Using the spin of an open shell in a 2-RDM bound: 7 electrons in 6 orbitals of NiH₂(NH₃)₂⁺

NiH₂(NH₃)₂⁺, tetrahedral at the metal. Its heavy atoms lie in the xz plane. Bond lengths in Å: Ni–H2, Ni–H3 1.52. We keep 7 electrons in 6 delocalized ROHF/def2-SVP orbitals of the doublet, named by their main parts, and freeze the other 42. Filled in the mean field: 1 = dxz(Ni), 2 = σ(Ni–H2) − σ(Ni–H3), 3 = σ(Ni–H2) + σ(Ni–H3). Half filled: 4 = d(Ni). Empty: 5 = σ*(H2–Ni–H3), 6 = σ*′(H2–Ni–H3).

H = Σ h_pq E_pq + ½ Σ (pq|rs)(E_pq E_rs − δ_qr E_ps), where E_pq = a_p†a_q + b_p†b_q, and a and b annihilate up and down electrons. Our bounds are for this finite model, defined by these rounded integrals, with h_pq = h_qp, (pq|rs) = (qp|rs) = (rs|pq) and all others zero. All energies are in millihartree.
h11 = −4800, h22 = −3686, h33 = −2910, h44 = −4627, h55 = −3602, h66 = −2022, h25 = 1032, h34 = 418, h36 = 54, h46 = −63
(11|11) = 1033, (11|22) = 611, (11|33) = 386, (11|44) = 944, (11|55) = 658, (11|66) = 356, (22|22) = 523, (22|33) = 415, (22|44) = 592, (22|55) = 528, (22|66) = 340, (33|33) = 406, (33|44) = 380, (33|55) = 395, (33|66) = 317, (44|44) = 974, (44|55) = 638, (44|66) = 352, (55|55) = 556, (55|66) = 341, (66|66) = 301
(12|12) = 18, (13|13) = 5, (14|14) = 30, (15|15) = 21, (16|16) = 5, (23|23) = 113, (24|24) = 20, (25|25) = 183, (26|26) = 31, (34|34) = 22, (35|35) = 78, (36|36) = 41, (45|45) = 27, (46|46) = 7, (56|56) = 40
(11|25) = −297, (11|34) = −107, (11|36) = −35, (11|46) = 16, (22|25) = −119, (22|34) = −43, (22|36) = 23, (22|46) = 14, (33|25) = 9, (33|34) = −3, (33|36) = 45, (33|46) = 11, (44|25) = −280, (44|34) = −112, (44|36) = −33, (44|46) = 17, (55|25) = −152, (55|34) = −52, (55|36) = 19, (55|46) = 17, (66|25) = −16, (66|34) = −11, (66|36) = 21, (66|46) = 7
(12|15) = −19, (13|14) = −2, (13|16) = −4, (23|24) = 6, (23|26) = 47, (23|35) = 86, (23|45) = 21, (23|56) = 54, (24|26) = 6, (24|35) = 15, (24|45) = −18, (24|56) = 6, (25|34) = 54, (25|36) = 50, (25|46) = −1, (26|35) = 45, (26|45) = 8, (26|56) = 31, (34|36) = 13, (34|46) = −4, (35|45) = 9, (35|56) = 46, (36|46) = 6, (45|56) = 10

How cheaply can we narrow the window on the energy E of the lowest doublet, and how much comes from its spin alone? The variational 2-RDM (two-electron reduced density matrix) lower bound, or bootstrap, is a semidefinite program. Its unknowns are the one- and two-body moments (expectation values), and it minimizes ⟨H⟩ under conditions that the true state meets. The moments that it finds, the minimizer, need not be those of any state. They can be taken real, and averaged over spin rotations and the changes of orbitals' signs that leave H unchanged. For an open shell, averaging over rotations makes the program smaller but the bound weaker. We start with the sum rules ⟨N⟩ = 7, ⟨E_pq N⟩ = 7⟨E_pq⟩ and ⟨S²⟩ = ¾, and with ⟨O†O⟩ ≥ 0 for every O that removes two electrons (the P condition), adds two (Q) or moves one (G). Our plan from the start is to take the state with Sz = S in place of the average over rotations. In the first step we compare that with some cheap conditions, and then we set a target for the gap. At each later step we try further conditions, going on to larger ones, up to a limit, if none gains much. We shortlist them by their results, and from that list keep the cheapest that meets the target, or else the cheapest that gains at least three quarters as much as the best.

For orbital 1, say, α1 = a1†a1, β1 = b1†b1, α1′ = 1 − α1, n1 = E11, m1 = 2 − n1, q1 = n1 − 1, S1 is its spin, and z1, s1 and d1 project on zero, single and double occupation. A configuration lists the number of electrons in each orbital. The upper bound comes from a trial state, here the lowest doublet eigenvector, at −16413.165. Its main configurations, with their weights rounded down, are 222100 83.6%, 202120 9.8%, 212110 3.7%, 211111 1.3%, 211210 0.55%, 220120 0.39%. Numbers are computed in floating point unless they are called proved. Proved bounds are rounded outwards. Unproved energies and gains can be off by 1 in their last digit, as we round them so that they add up. Working uses the printed numbers, an expectation value given without working uses the unrounded moments, and a 0 may be a small number rounded.

Step 1. P, Q and G give −16423.284, which leaves a gap of 10.119. We show a few of the moments, rounded, in units of 10⁻⁴. We mostly pick ones that differ a lot from the trial state's, or that a test below depends on.
moment | meaning | trial state | minimizer
d6 | σ*′(H2–Ni–H3) doubly occupied | 16 | 58
S2·S4 | spin correlation of orbital 2 and d(Ni) | −227 | −37
S2·S5 | spin correlation of orbital 2 and σ*(H2–Ni–H3) | 74 | −28
S4·S5 | spin correlation of d(Ni) and σ*(H2–Ni–H3) | −101 | −1
S5·S6 | spin correlation of σ*(H2–Ni–H3) and σ*′(H2–Ni–H3) | −93 | −148
E52 | an electron from orbital 2 to σ*(H2–Ni–H3) | −288 | −313
E52E43 | electrons from orbital 2 to σ*(H2–Ni–H3) and from orbital 3 to d(Ni) | −824 | −1711
Against the trial state, the minimizer changes the terms of H that move no electrons by +11.22. Among the others, it saves most on moving two electrons from orbitals 2 and 3 to d(Ni) and σ*(H2–Ni–H3) (−8.18), then an electron from orbital 2 to σ*(H2–Ni–H3) (−4.03), then two electrons from orbitals 2 and 3 to σ*(H2–Ni–H3) and σ*′(H2–Ni–H3) (−3.31).

In this step we search separately for inequalities that involve the total spin, and reserve up to two numbered tests for them, even if other kinds of test promise more. To find the other numbered tests, we scan thousands of simple inequalities and equations at the minimizer, and pick a few that it breaks, favouring short ones with a large estimated gain. For contrast, we sometimes add one that it meets.

(1) While σ*′(H2–Ni–H3) holds one electron, the other orbitals have spin 0 or 1, to make ½ in all. Then S6·S = ½(S² + S6² − (S − S6)²) is ¾ or −¼. So S6·S ≥ −¼ s6.
⟨S6·S⟩ = ⟨¾ s6 + S1·S6 + S2·S6 + S3·S6 + S4·S6 + S5·S6⟩ = ¾(115) + (−3) + (−35) + 2 + 15 + (−148) ≈ −83
⟨¼ s6 + S6·S⟩ = ¼(115) + (−83) ≈ −54, which is impossible. The trial state gives 34. Mixing in 54/88 ≈ 61% of the trial state would repair it, so alone it can close at most that much of the gap.

(2) An odd number of electrons in σ*(H2–Ni–H3) leaves a net spin. With Y = n5 − 1 and T = S5 + 2 S6, Y + 2Tz is odd, so its square is at least 1, and averaging over rotations gives 3Y² + 4T² ≥ 3.
⟨Y²⟩ = ⟨1 − n5 + 2 d5⟩ = 10000 − 2873 + 2(1095) = 9317
⟨T²⟩ = ⟨¾ s5 + 3 s6 + 4 S5·S6⟩ = ¾(682) + 3(115) + 4(−148) = 264.5
⟨3Y² + 4T² − 3⟩ = 3(9317) + 4(264.5) − 30000 = −991, which is impossible. The trial state gives 333. So alone it can close at most 991/1324 ≈ 75% of the gap.

(3) The spin of σ*′(H2–Ni–H3) can't pair fully with orbital 2 and σ*(H2–Ni–H3) at once. They have spin j ≤ 1, and its product with a spin ½ is at least −(j + 1)/2. So S6·(S2 + S5) ≥ −s6.
⟨s6 + S2·S6 + S5·S6⟩ = 115 + (−35) + (−148) = −68, which is impossible. The trial state gives 23.8. So alone it can close at most 68/91.8 ≈ 74% of the gap.

Erdahl's T1 condition is ⟨O†O + OO†⟩ ≥ 0 for any sum O of products of three annihilators. The three-body terms cancel. T2 is like T1, but for products of a creator followed by two annihilators. T2′ extends T2 by letting each of its two squares add its own single annihilators, on any of the same orbitals, to O. Braces limit O to some orbitals. Three sets in braces give the orbitals for each of O's three factors. Doublet or quartet limits O to that spin.
A condition's cost is its number of Lagrange multipliers: one for an equation or inequality, and r(r + 1)/2 for each spin block with r rows, which makes 2034 for P, Q and G. Its least eigenvalue is that of its matrix at the current minimizer, in the moments' units, with a row for each distinct product of operators. Its gain is the rise in the bound when we add it and solve again.
Instead of averaging over rotations, we can take the member |ψ⟩ of the multiplet with Sz = S. Its up and down moments are then separate unknowns, the sum rules say that N↑ − 4, N↓ − 3 and S₊ = Σ a_p†b_p annihilate it, and each block has one change in Sz instead of one spin.
To search for good orbitals for a type of condition, we estimate the gains of many choices, solve with up to three of the most promising, and list the best. Other candidates may just take the orbitals of a numbered test. In all we solve with 15 conditions, and list 11.
condition | cost | least eigenvalue | gain
(3) alone | 1 | – | 0.351
(2) alone | 1 | – | 0.532
(1) alone | 1 | – | 0.132
(1) for every choice of orbitals | 6 | – | 0.132
(2) for every choice of orbitals | 30 | – | 0.532
T1 on {2,4,5} | 37 | −207 | 0.873
(3) for every choice of orbitals | 60 | – | 0.351
doublet T1 on {2,3,5}{2,3,5}{2,4,6} | 300 | −221 | 2.817
T1 on {2,3,5}{2,3,5}{2,4,6} | 328 | −221 | 3.547
T2′ on {2,4,5} | 606 | −402 | 1.795
P, Q and G for Sz = S | 5772 | – | 6.918
Taking Sz = S gains most in this table, but we put a low cap on the others' cost. Adding all of T1 instead would gain 6.745 at a cost of 2695. As planned, we take Sz = S from now on, and the gap falls to 3.201. We set a target of 0.2.

Step 2.
moment | meaning | trial state | minimizer
m1 | holes in dxz(Ni) | 12 | 108
m3n6 | holes in orbital 3 times electrons in σ*′(H2–Ni–H3) | 202 | 329
α1 − β1 | spin density of dxz(Ni) | 0 | 48
α4 − β4 | spin density of d(Ni) | 9429 | 9343
E52E43 | electrons from orbital 2 to σ*(H2–Ni–H3) and from orbital 3 to d(Ni) | −824 | −1141

(4) This tests the amplitude for moving a pair from orbital 2 to orbital 3 with the T1 operators u = a3b3a6 and v = a2b2a6, writing (u,v) for ⟨u†v + vu†⟩.
(u,u) = ⟨α3β3α6 + α3′β3′α6′⟩ = ⟨α6 + α3′β3′ − α3′α6 − β3′α6⟩ = 109 + 76 − 76 − 85 = 24
(v,v) = ⟨α2β2α6 + α2′β2′α6′⟩ = ⟨α6 + α2′β2′ − α2′α6 − β2′α6⟩ = 109 + 971 − 47 − 61 = 972
(u,v) = ⟨a3†b3†b2a2⟩ = 215
For O = 5u − v, (O,O) = 25(24) + 972 − 10(215) = −578, which is impossible. The trial state gives 121.

(5) In a doublet, the spins of d(Ni) and σ*(H2–Ni–H3) are correlated equally along every axis, since S4·S5 − 3 S4z S5z has spin 2, which can't couple ½ to ½.
⟨S4·S5 − 3 S4z S5z⟩ = ⟨−½ α4α5 + ½ β4α5 + ½ α4β5 − a4†b5†b4a5 − ½ β4β5⟩ = −½(1291) + ½(340) + ½(1129) − 87 − ½(87) = −41.5, which is impossible.

We can ask that a few orbitals have a positive reduced density matrix, with only the electron numbers and spins that the other orbitals can complete. Its higher moments are new unknowns, shared with any other condition on those orbitals. Spin-resolved P, Q and G count only the part of O|ψ⟩ whose spin equals its Sz = M ≥ 0. With O′ = [S₊, O] and O″ = [S₊, O′], its squared norm is ⟨O†O⟩ − ⟨O′†O′⟩/(2M + 2) + ⟨O″†O″⟩/(2(2M + 2)(2M + 3)). The quadrupole sum rules say that all two-body operators of spin 2 have zero expectation in a doublet.
We solve with 13 conditions, and list 10.
condition | cost | least eigenvalue | gain
(4) with any coefficients | 3 | −22 | 0.249
T1 on {2,3,6} | 92 | −26 | 0.431
T2 on {2,5}†{3,4}{3,4} | 116 | −45 | 0.095
T2 on {5,6} | 116 | −8.3 | 0.015
quadrupole sum rules | 120 | – | 0.510
T1 on {6}{2,3}{2,3,5} | 144 | −26 | 0.844
density matrices of {1,4,5}, {2,5,6} and {3,5,6} | 654 | – | 0.950
spin-resolved P | 786 | −14 | 0.070
spin-resolved Q | 786 | −13 | 0.105
spin-resolved G | 3294 | −47 | 0.647
We keep T1 on {6}{2,3}{2,3,5}, and the gap falls to 2.357.

Step 3.
moment | meaning | trial state | minimizer
m1 | holes in dxz(Ni) | 12 | 76
m1q4 | holes in dxz(Ni) times excess electrons in d(Ni) | 3 | 66
α1 − β1 | spin density of dxz(Ni) | 0 | 32
α4 − β4 | spin density of d(Ni) | 9429 | 9348
E52E43 | electrons from orbital 2 to σ*(H2–Ni–H3) and from orbital 3 to d(Ni) | −824 | −1125

(6) In a doublet, the spins of orbital 3 and d(Ni) are correlated equally along every axis, since 3 S3z S4z − S3·S4 has spin 2, which can't couple ½ to ½.
⟨3 S3z S4z − S3·S4⟩ = ⟨−½ α3′α4 + ½ β3′α4 + ½ α3′β4 + a3†b4†b3a4 − ½ β3′β4⟩ = −½(155) + ½(197) + ½(20) + 23 − ½(133) = −12.5, which is impossible.

(7) This tests the amplitude for moving two electrons from orbital 2 and d(Ni) to orbital 3 and σ*(H2–Ni–H3) with the T1 operators u = b1b2b4, v = b1b4b5 and w = b1b3b5.
(u,u) = ⟨β1β2β4 + β1′β2′β4′⟩ = ⟨β4 + β1′β2′ − β1′β4 − β2′β4⟩ = 384 + 8 − 54 − 279 = 59
(v,v) = ⟨β1β4β5 + β1′β4′β5′⟩ = ⟨β1′ − β1′β4 − β1′β5 + β4β5⟩ = 54 − 54 − 47 + 71 = 24
(w,w) = ⟨β1β3β5 + β1′β3′β5′⟩ = ⟨β5 + β1′β3′ − β1′β5 − β3′β5⟩ = 1130 + 40 − 47 − 110 = 1013
(u,v) = ⟨b5†b2β1′ − b5†b2β4⟩ = −8 − 28 = −36
(u,w) = ⟨b3†b5†b4b2⟩ = −230
(v,w) = ⟨−b4†b3β1′ + b4†b3β5⟩ = −(−3) + 9 = 12
For O = 5u + 4v + w, (O,O) = 25(59) + 16(24) + 1013 + 40(−36) + 10(−230) + 8(12) = −772, which is impossible. The trial state gives 222.

(8) X = n5 − m2, the electrons in orbital 2 and σ*(H2–Ni–H3) less 2, takes integer values, so X² ≥ X.
⟨X⟩ = ⟨n5 − m2⟩ = 2660 − 2546 = 114
⟨X²⟩ = ⟨α2′ + β2′ + α5 + β5 + 2 α2′β2′ − 2 α2′α5 − 2 β2′α5 − 2 α2′β5 − 2 β2′β5 + 2 α5β5⟩ = 1193 + 1354 + 1530 + 1130 + 2(988) − 2(1170) − 2(1302) − 2(1010) − 2(1059) + 2(1023) = 147
⟨½X(X − 1)⟩ = ½(147) − ½(114) = 16.5, so it holds. The trial state gives 54.

We solve with 16 conditions, and list 12.
condition | cost | least eigenvalue | gain
(8) alone | 1 | – | 0.000
(7) with any coefficients | 6 | −17 | 0.112
T1 on {2,3,5} | 92 | −23 | 0.060
T2 on {1,4} | 116 | −2.5 | 0.005
quadrupole sum rules | 120 | – | 0.255
T2 on {2,5}†{6}{2,5} | 176 | −14 | 0.033
T1 on {1}{2,5}{3,4} | 176 | −19 | 0.120
T1 on {6}{2,3,5}{2,3,4,5} | 504 | −19 | 0.569
density matrices of {1,4,5}, {2,5,6} and {3,5,6} | 654 | – | 0.345
spin-resolved Q | 786 | −13 | 0.126
spin-resolved P | 786 | −4.3 | 0.032
spin-resolved G | 3294 | −27 | 0.360
We keep T1 on {6}{2,3,5}{2,3,4,5}, and the gap falls to 1.788.

Step 4.
moment | meaning | trial state | minimizer
m1 | holes in dxz(Ni) | 12 | 65
α3 − β3 | spin density of orbital 3 | 32 | 58
α4 − β4 | spin density of d(Ni) | 9429 | 9357
E51² | a pair from dxz(Ni) to σ*(H2–Ni–H3) | −399 | −751
E52E43 | electrons from orbital 2 to σ*(H2–Ni–H3) and from orbital 3 to d(Ni) | −824 | −1033
Against the trial state, the minimizer changes the terms of H that move no electrons by +3.18. Among the others, it saves most on moving two electrons from orbitals 2 and 3 to d(Ni) and σ*(H2–Ni–H3) (−1.88), then an electron from orbital 2 to σ*(H2–Ni–H3) (−1.24), then a pair from orbital 3 to σ*′(H2–Ni–H3) (−0.78).

(9) This tests the amplitude for moving a pair from orbital 3 to σ*(H2–Ni–H3) with the T1 operators u = b2a5b5, v = b3b5a6, w = a1b1b2 and x = b2a3b3.
(u,u) = ⟨β2α5β5 + β2′α5′β5′⟩ = ⟨β2′ − β2′α5 − β2′β5 + α5β5⟩ = 17
(v,v) = ⟨β3β5α6 + β3′β5′α6′⟩ = ⟨β3′ − β3′β5 − β3′α6 + β5α6⟩ = 126
(w,w) = ⟨α1β1β2 + α1′β1′β2′⟩ = ⟨1 − α1′ − β1′ − β2′ + α1′β1′ + α1′β2′ + β1′β2′⟩ = 8615
(x,x) = ⟨β2α3β3 + β2′α3′β3′⟩ = ⟨1 − β2′ − α3′ − β3′ + β2′α3′ + β2′β3′ + α3′β3′⟩ = 8496
(u,v) = ⟨−a6†b3†b2a5⟩ = 47
(u,w) = ⟨a5†b5†b1a1⟩ = −376
(u,x) = ⟨a5†b5†b3a3⟩ = −576
(v,w) = 0
(v,x) = ⟨a6†b5†b2a3⟩ = −490
(w,x) = ⟨a3†b3†b1a1⟩ = 29
For O = 20u − 2v + w + x, (O,O) = 400(17) + 4(126) + 8615 + 8496 − 80(47) + 40(−376) + 40(−576) − 4(0) − 4(−490) + 2(29) = −15407, which is impossible. The trial state gives 4386. So alone it can close at most 15407/19793 ≈ 78% of the gap.

We solve with 26 conditions, and list 12. From a long list like this one we also drop some at random, but never the best of all.
condition | cost | least eigenvalue | gain
(9) alone | 1 | – | 0.151
(9) with any coefficients | 10 | −39 | 0.178
T1 on {2,3,5} | 92 | −24 | 0.070
T2 on {1,5} | 116 | −2.9 | 0.003
quadrupole sum rules | 120 | – | 0.189
density matrices of {2,3,5}, {2,5,6} and {3,5,6} | 654 | – | 0.276
spin-resolved P | 786 | −5.3 | 0.024
spin-resolved Q | 786 | −8.3 | 0.083
density matrices of {2,3,4}, {2,3,5}, {2,5,6} and {3,5,6} | 872 | – | 0.296
T1 on {2,3,4,5,6} | 2660 | −34 | 0.979
T2′ on {2,4,5,6}†{2,5}{2,5,6} | 2912 | −18 | 0.088
spin-resolved G | 3294 | −28 | 0.301
We keep T1 on {2,3,4,5,6}, and the gap falls to 0.809.

Step 5.
moment | meaning | trial state | minimizer
m1 | holes in dxz(Ni) | 12 | 56
z1 | dxz(Ni) empty | 6 | 24
α4 − β4 | spin density of d(Ni) | 9429 | 9397
α5 − β5 | spin density of σ*(H2–Ni–H3) | 384 | 395
E51² | a pair from dxz(Ni) to σ*(H2–Ni–H3) | −399 | −792

(10) In a doublet, the spins of σ*(H2–Ni–H3) and σ*′(H2–Ni–H3) are correlated equally along every axis, since 3 S5z S6z − S5·S6 has spin 2, which can't couple ½ to ½.
⟨3 S5z S6z − S5·S6⟩ = ⟨½ α5α6 − ½ β5α6 − ½ α5β6 + a5†b6†b5a6 + ½ β5β6⟩ = ½(20) − ½(71) − ½(82) + 61 + ½(3) = −4, which is impossible.

(11) X = α1′ + β4 − β1′ takes integer values, so X(X − 1) ≥ 0.
⟨½X(X − 1)⟩ = ⟨β1′ − α1′β1′ + α1′β4 − β1′β4⟩ = 31 − 24 + 17 − 28 = −4, which is impossible. The trial state gives 0.

We solve with 23 conditions, and list 12.
condition | cost | least eigenvalue | gain
(11) alone | 1 | – | 0.002
density matrix of {1,4} | 26 | – | 0.002
T2 on {1}†{1}{2,4,5} | 102 | −6.3 | 0.010
quadrupole sum rules | 120 | – | 0.086
spin-resolved P | 786 | −1.3 | 0.002
spin-resolved Q | 786 | −2.8 | 0.024
T2 on {1,3,4} | 1422 | −8.1 | 0.016
spin-resolved G | 3294 | −9.6 | 0.080
all of T1 | 8610 | −16 | 0.177
T2′ on {2,3,4,5} | 9912 | −14 | 0.129
T2′ on {1,2,4,5}†{1,2,5}{1,2,3,4,5} | 18362 | −15 | 0.138
T2 on {2,3,4,5,6}†{2,3,4,5}{2,3,4,5,6} | 31620 | −18 | 0.442
We keep T2 on {2,3,4,5,6}†{2,3,4,5}{2,3,4,5,6}, and the gap falls to 0.367.

Step 6. The unit is now 10⁻⁵.
moment | meaning | trial state | minimizer
m1 | holes in dxz(Ni) | 118 | 389
m1q4 | holes in dxz(Ni) times excess electrons in d(Ni) | 26 | 323
α4 − β4 | spin density of d(Ni) | 94292 | 94055
α5 − β5 | spin density of σ*(H2–Ni–H3) | 3844 | 3945
E51² | a pair from dxz(Ni) to σ*(H2–Ni–H3) | −3988 | −6544

(12) In a doublet, the spins of orbitals 2 and 3 are correlated equally along every axis, since S2·S3 − 3 S2z S3z has spin 2, which can't couple ½ to ½.
⟨S2·S3 − 3 S2z S3z⟩ = ⟨−½ α2′α3′ + ½ β2′α3′ + ½ α2′β3′ − a2†b3†b2a3 − ½ β2′β3′⟩ = −½(78) + ½(893) + ½(991) − 783 − ½(269) = −14.5, which is impossible.

(13) An orbital that is empty or doubly occupied acts as a spin ½ (Anderson's pseudospin), which adding a pair flips. W = ¼[(n1 − 1)(n3 − 1) + (E13² + E31²)] is a product of the pseudospins of dxz(Ni) and orbital 3. It is ¼ or −¾ if neither is singly occupied, and otherwise 0. So W ≤ ¼(1 − s3).
⟨¼(1 − s3) − W⟩ = ⟨¼ α1′ + ¼ β1′ − ¼ α1′α3′ − ¼ β1′α3′ − ¼ α1′β3′ − ¼ β1′β3′ + ½ α3′β3′ − a3†b3†b1a1⟩ = ¼(176) + ¼(213) − ¼(0) − ¼(12) − ¼(123) − ¼(93) + ½(556) − 238 ≈ 80, so it holds. The trial state gives 159.

condition | cost | least eigenvalue | gain
(13) alone | 1 | – | 0.000
quadrupole sum rules | 120 | – | 0.023
spin-resolved P | 786 | −0.57 | 0.001
spin-resolved Q | 786 | −5.0 | 0.009
spin-resolved G | 3294 | −26 | 0.013
all of T1 | 8610 | −58 | 0.074
T2 on {1,2,3,4,5} | 33350 | −100 | 0.071
T2 on {1,2,3,4,5,6}†{1,2,3,4,5}{1,2,3,4,5} | 47970 | −133 | 0.102
We keep T2 on {1,2,3,4,5,6}†{1,2,3,4,5}{1,2,3,4,5}, and the gap falls to 0.265.

We stop here, at our limit of six steps.

The bound falls short of the target. All three spin-resolved conditions and the quadrupole sum rules, in place of our additions, would leave 2.147. Leaving out each addition in turn would lose 0.000, 0.000, 0.209, 0.145 and 0.102. For comparison, P, Q and G for Sz = S would leave 0.632 with all of T1 at a cost of 8610, or 0.040 with all of T2′ at a cost of 109632.

For the conditions that we kept, the Lagrange multipliers write H as a constant plus terms with nonnegative expectation values (a sum-of-squares certificate, too long to print). Rounding them and the trial state, checking in exact arithmetic and rounding the result outwards proves −16413.431 ≤ E ≤ −16413.164.
Evaluating the certificate in the trial state shows where the remaining gap is, rounded so as to add up: 0.019 in P, 0.038 in Q, 0.059 in G, 0.039 in T1 on {2,3,4,5,6}, 0.054 in T2 on {2,3,4,5,6}†{2,3,4,5}{2,3,4,5,6} and 0.056 in T2 on {1,2,3,4,5,6}†{1,2,3,4,5}{1,2,3,4,5}. The other conditions have under 0.001 each.